Gap of a frustration-free condensate with 5 modes

N bosons with annihilators a, b, c, d, e have the Hamiltonian H/N, where H = B₁†B₁ + 3B₂†B₂ + B₃†B₃ and
B₁ = ac − 2b²
B₂ = ae − bd
B₃ = 2be − cd
Bound the least nonzero level Δ as N → ∞.

All bounds are rounded outwards (lower ones down, upper ones up). The percentage width comes from the printed bounds.

H is a sum of positive terms hᵢⱼ, one for each pair of particles. On monomials in the creation operators it acts by differentiation, and is an integer matrix. It conserves n(b) + 2n(c) − n(d) and n(b) + 2n(c) + n(e). Two particles: H = [[1,−4], [−2,8]] on ac,b²; H = [[3,−3], [−3,3]] on ae,bd; H = [[4,−2], [−2,1]] on be,cd; and H = 0 on any other pair. So a pair term has norm 9.

Upper bounds. A condensate φ on which every B vanishes has zero energy. Move one boson to an eigenvector of the weighted sum of ∇B∇Bᵀ/|φ|². That state is an eigenstate of H/N up to an error of order 1/√N, so each nonzero eigenvalue x is at least Δ. A search for condensates with low x gave these examples. By amplitudes a:b:c:d:e,
1:0:0:0:0 has [[0,0,0,0,0], [0,0,0,0,0], [0,0,1,0,0], [0,0,0,0,0], [0,0,0,0,3]], x³(x − 1)(x − 3) = 0, so Δ ≤ 1.
0:0:1:0:0 has [[1,0,0,0,0], [0,0,0,0,0], [0,0,0,0,0], [0,0,0,1,0], [0,0,0,0,0]], x³(x − 1)² = 0, so Δ ≤ 1.
0:0:0:1:0 has [[0,0,0,0,0], [0,3,0,0,0], [0,0,1,0,0], [0,0,0,0,0], [0,0,0,0,0]], x³(x − 1)(x − 3) = 0, so Δ ≤ 1.
1:0:0:1:0 has [[0,0,0,0,0], [0,3,0,0,−3], [0,0,2,0,0], [0,0,0,0,0], [0,−3,0,0,3]]/2, x³(x − 1)(x − 3) = 0, so Δ ≤ 1.
0:0:0:2:1 has [[3,−6,0,0,0], [−6,16,−4,0,0], [0,−4,4,0,0], [0,0,0,0,0], [0,0,0,0,0]]/5, x³(25x² − 115x + 72) = 0, so Δ ≤ (23 − √241)/10 ≤ 0.7476.
2:1:1:12:6 has [[109,−220,2,−18,36], [−220,592,−152,24,−48], [2,−152,148,12,−24], [−18,24,12,4,−8], [36,−48,−24,−8,16]]/186, x³(5766x² − 26939x + 18088) = 0, so Δ ≤ 0.8129.

Lower bounds. H² sums products of pair terms that coincide (≥ 0), share one particle (T) or are disjoint (R ≥ 0). If T + tR ≥ κH for n particles and some fixed t, averaging over the n-subsets of N particles gives T + tR(n − 3)/(N − 3) ≥ κH(N − 2)/(n − 2). For large N the left side is at most H², so Δ ≥ κ/(n − 2). For n = 3, κ is the least generalized eigenvalue away from the zero mode. On the classes of connected states on which H acts, leaving out repeated spectra:
a²c,ab²: H = [[2,−4], [−4,8]], T = [[2,−4], [−4,8]], κ = 1
a²e,abd: H = [[6,−3], [−6,3]], T = [[18,−9], [−18,9]], κ = 3
abc,b³: H = [[1,−12], [−2,24]], T = [[16,−192], [−32,384]], κ = 16
abe,acd,b²d: H = [[7,−2,−6], [−2,2,−4], [−3,−2,14]], T = [[33,4,−82], [4,2,−16], [−41,−8,114]], 5κ² − 48κ + 25 = 0, κ = (24 − √451)/5
ace,b²e,bcd: H = [[4,−4,−3], [−2,16,−2], [−3,−4,4]], T = [[6,−32,2], [−16,160,−24], [2,−48,10]], 7κ² − 76κ + 56 = 0, κ = (38 − 2√263)/7
ae²,bde,cd²: H = [[6,−3,0], [−6,7,−4], [0,−2,2]], T = [[18,−21,12], [−42,37,−16], [12,−8,2]], κ² − 4κ − 9 = 0, κ = 2 − √13
be²,cde: H = [[8,−2], [−4,1]], T = [[32,−8], [−16,4]], κ = 4
That proves nothing.
For n = 4, t = 1, κ is the least generalized eigenvalue away from the zero mode. On the worst classes of connected states on which H acts, leaving out repeated spectra:
a³c,a²b²: H = [[3,−4], [−6,8]], T + R = [[6,−8], [−12,16]], κ = 2
a²be,a²cd,ab²d: H = [[10,−2,−6], [−2,3,−4], [−6,−4,14]], T + R = [[84,8,−100], [8,6,−20], [−100,−20,140]], 13κ² − 172κ + 220 = 0, κ = (86 − 18√14)/13
a²c²,ab²c,b⁴: H = [[4,−4,0], [−8,9,−24], [0,−2,48]], T + R = [[12,−16,96], [−32,80,−1152], [16,−96,1920]], κ² − 43κ + 112 = 0, κ = (43 − √1401)/2
a²ce,ab²e,abcd,b³d: H = [[8,−4,−3,0], [−4,19,−2,−9], [−6,−4,5,−12], [0,−3,−2,33]], T + R = [[44,−60,−13,72], [−60,282,−8,−390], [−26,−16,43,−312], [24,−130,−52,870]], 89κ³ − 3882κ² + 44219κ − 126418 = 0, κ = 4.363
a²e²,abde,acd²,b²d²: H = [[12,−3,0,0], [−12,10,−4,−12], [0,−2,3,−4], [0,−3,−2,20]], T + R = [[108,−48,12,36], [−192,124,−8,−272], [24,−4,6,−32], [36,−68,−16,300]], 13κ³ − 340κ² + 2056κ − 360 = 0, κ = 0.1804
abce,ac²d,b³e,b²cd: H = [[8,−4,−12,−6], [−2,4,0,−4], [−2,0,36,−2], [−3,−4,−6,15]], T + R = [[67,−4,−384,−62], [−2,12,48,−28], [−64,16,1056,−80], [−31,−28,−240,158]], 16κ³ − 671κ² + 6221κ − 10808 = 0, κ = 2.257
ac²e,b²ce,bc²d: H = [[5,−4,−3], [−4,16,−4], [−3,−4,5]], T + R = [[14,−36,4], [−36,176,−52], [4,−52,22]], 4κ² − 51κ + 73 = 0, κ = (51 − √1433)/8
ace²,b²e²,bcde,c²d²: H = [[7,−4,−3,0], [−2,24,−2,0], [−6,−8,8,−8], [0,0,−2,4]], T + R = [[30,−64,−19,24], [−32,448,−48,16], [−38,−192,71,−56], [12,16,−14,12]], 10κ³ − 255κ² + 1227κ + 384 = 0, κ = −0.2947
ade²,bd²e,cd³: H = [[6,−6,0], [−6,10,−6], [0,−2,3]], T + R = [[36,−60,36], [−60,92,−48], [12,−16,6]], κ² − 8κ − 12 = 0, κ = 4 − 2√7
ae³,bde²,cd²e: H = [[9,−3,0], [−9,11,−4], [0,−4,2]], T + R = [[54,−42,12], [−126,106,−32], [36,−32,10]], κ² − 11κ + 6 = 0, κ = (11 − √97)/2
That proves nothing.

Lower bounds on Δ as n grows. Knabe's version uses only the n-particle gap ε and the pair term's norm, and the other columns are κ/(n − 2):
n | largest matrix | gap ε of H ≥ | Knabe (ε − 9)/(n − 2) | t = 0 | t = 1 | t = 100 | seconds
3 | 3 | 3.725 | none | fails (≈ −1.6) | fails (≈ −1.6) | fails (≈ −1.6) | 0.02
4 | 4 | 4 | none | fails (≈ −0.65) | fails (≈ −0.65) | fails (≈ −0.65) | 0.04
5 | 6 | 4.553 | none | fails (≈ −0.24) | fails (≈ −0.24) | fails (≈ −0.24) | 0.08
7 | 9 | 6 | none | 0.156 | 0.156 | 0.156 | 0.5
10 | 16 | 8.269 | none | 3/8 | 3/8 | 3/8 | 1
15 | 31 | 12 | 3/13 | 0.517 | 0.517 | 0.517 | 3

So 0.517 ≤ Δ ≤ 0.7476, a width of 31% of the upper bound. A worst state (uncertified) at n = 15, t = 100 has mean composition 2:≈0:5:76:17%, against 0:0:0:80:20% for the best condensate above.